Anisotropic Rabi model with a Kerr term: lowest level of a sector

A doublet (σz = ±1, σ₊ = σ₋† = |↑⟩⟨↓|) couples to an untruncated oscillator a. In units of a's quantum,
H = a†a + 0.1σz + 0.5a†²a² + 1.5(aσ₊ + a†σ₋) + 0.8(a†σ₊ + aσ₋).
Enclose the lowest energy E among the states that H connects to |0,↓⟩ (no quanta).

Bounds, which may include a small safety margin, are rounded outwards (lower ones down, upper ones up). Gaps, misses and percentage errors come from the printed numbers.

aσ₊ annihilates |0,↓⟩, and a†σ₊ and a†σ₋ alternately generate |0,↓⟩, |1,↑⟩, |2,↓⟩, |3,↑⟩, |4,↓⟩, …. In this chain d(n) = ⟨n|H|n⟩ and β(n) = ⟨n−1|H|n⟩², counting sites from 0.
|2j,↓⟩: d(2j) = 2j − 0.1 + 0.5(2j)(2j−1) = 2j² + j − 0.1, β(2j) = 2.25(2j).
|2j+1,↑⟩: d(2j+1) = (2j+1) + 0.1 + 0.5(2j+1)(2j) = 2j² + 3j + 1.1, β(2j+1) = 0.64(2j+1).
Thus d = −0.1, 1.1, 2.9, 6.1, 9.9, 15.1, 20.9, 28.1, … and β = 0, 0.64, 4.5, 1.92, 9, 3.2, 13.5, 4.48, ….

For any weight q > 0, a link can lower the energy by at most qψ(n)² + (β/q)ψ(n−1)², by a completed square. So H ≥ diag R, with R(n) = d(n) − q(n) − β(n+1)/q(n+1) and q(0) = 0. The weights q(2j) = 1.5(2j) and q(2j+1) = 0.64(2j+1) give
R(2j) = 2j² + j − 0.1 − 1.5(2j) − 1 = 2j² − 2j − 1.1,
R(2j+1) = 2j² + 3j + 1.1 − 0.64(2j+1) − 1.5 = 2j² + 1.72j − 1.04.
So R = −1.1, −1.04, −1.1, 2.68, 2.9, … and E ≥ R(0) = −1.1.

Now keep sites 0 to 4 exact. For the tail, q(2j) = 2.5(2j) and q(2j+1) = 2(2j+1) give
R(2j) = 2j² + j − 0.1 − 2.5(2j) − 0.32 = 2j² − 4j − 0.42,
R(2j+1) = 2j² + 3j + 1.1 − 2(2j+1) − 0.9 = 2j² − j − 1.8.
Beyond site 4, R(n) ≥ R(5) = 4.2 ≥ x = −0.94, so there the pivots of H − x, eliminated inwards by p(n) = d(n) − x − β(n+1)/p(n+1), are at least q(n). From q(5) = 10, rounding down:
p(4): 10.84 − 3.2/10 → 10.52
p(3): 7.04 − 9/10.52 → 6.184
p(2): 3.84 − 1.92/6.184 → 3.529
p(1): 2.04 − 4.5/3.529 → 0.764
p(0): 0.84 − 0.64/0.764 → 0.002
All are positive, so E ≥ −0.94. The state ψ = (19, −20, 12, −3, 1) has Σψ² = 915 and Σdψ² = −36.1 + 440 + 417.6 + 54.9 + 9.9 = 886.3, and the links subtract 2(380√0.64 + 240√4.5 + 36√1.92 + 3√9) ≥ 1743.99, so ⟨H⟩ ≤ (886.3 − 1743.99)/915 ≤ −0.937.

The coupling lowers the level by S = d(0) − E ≈ 0.839. Each row is a separate certificate, whose pivots keep more digits than the worked ones.
last site kept | lower (pivots) | upper (chain cut there) | gap/S | time
1 | −2.42 (tail) | −0.49 | 2.3 | 3 ms
2 | −0.941 | −0.893 | 0.057 | 3 ms
3 | −0.9390 | −0.9327 | 0.0075 | 4 ms
4 | −0.93863 | −0.93842 | 2.5e-4 | 4 ms
5 | −0.9385578 | −0.9385502 | 9.1e-6 | 4 ms
6 | −0.938555379 | −0.938555301 | 9.3e-8 | 4 ms
(tail): set by the least R further out.

The bound −1.1 misses by 19% of S, of which 36% is ⟨R⟩ − R(0) and 64% the dropped squares. Uncertified, ⟨a†a⟩ ≈ 0.778 and ⟨σz⟩ ≈ −0.111.

Second-order perturbation theory about site 0 gives −0.1 − 0.64/1.2 ≈ −0.633, which is too high by 36% of S. Fourth order adds (0.64/1.2²)(0.64/1.2 − 4.5/3) ≈ −0.430, and the sum, −1.063, is too low by 15% of S. Without the odd links (rotating-wave approximation) the lowest level is in the pair |1,↑⟩, |2,↓⟩, at 2 − √(0.9² + 4.5) ≈ −0.3043, which is too high by 76% of S.

With the couplings scaled by λ, new round weights, and the miss and S taken from each row's upper bound:
λ | bound from the least R | E | its miss/S
0.25 | −0.14000 | [−0.13504, −0.13503] | 14%
0.5 | −0.2750 | [−0.2607, −0.2606] | 9.0%
1.5 | −2.650 | [−2.029, −2.028] | 32%
2 | −4.100 | [−3.294, −3.293] | 25%
3 | −7.150 | [−6.152, −6.151] | 17%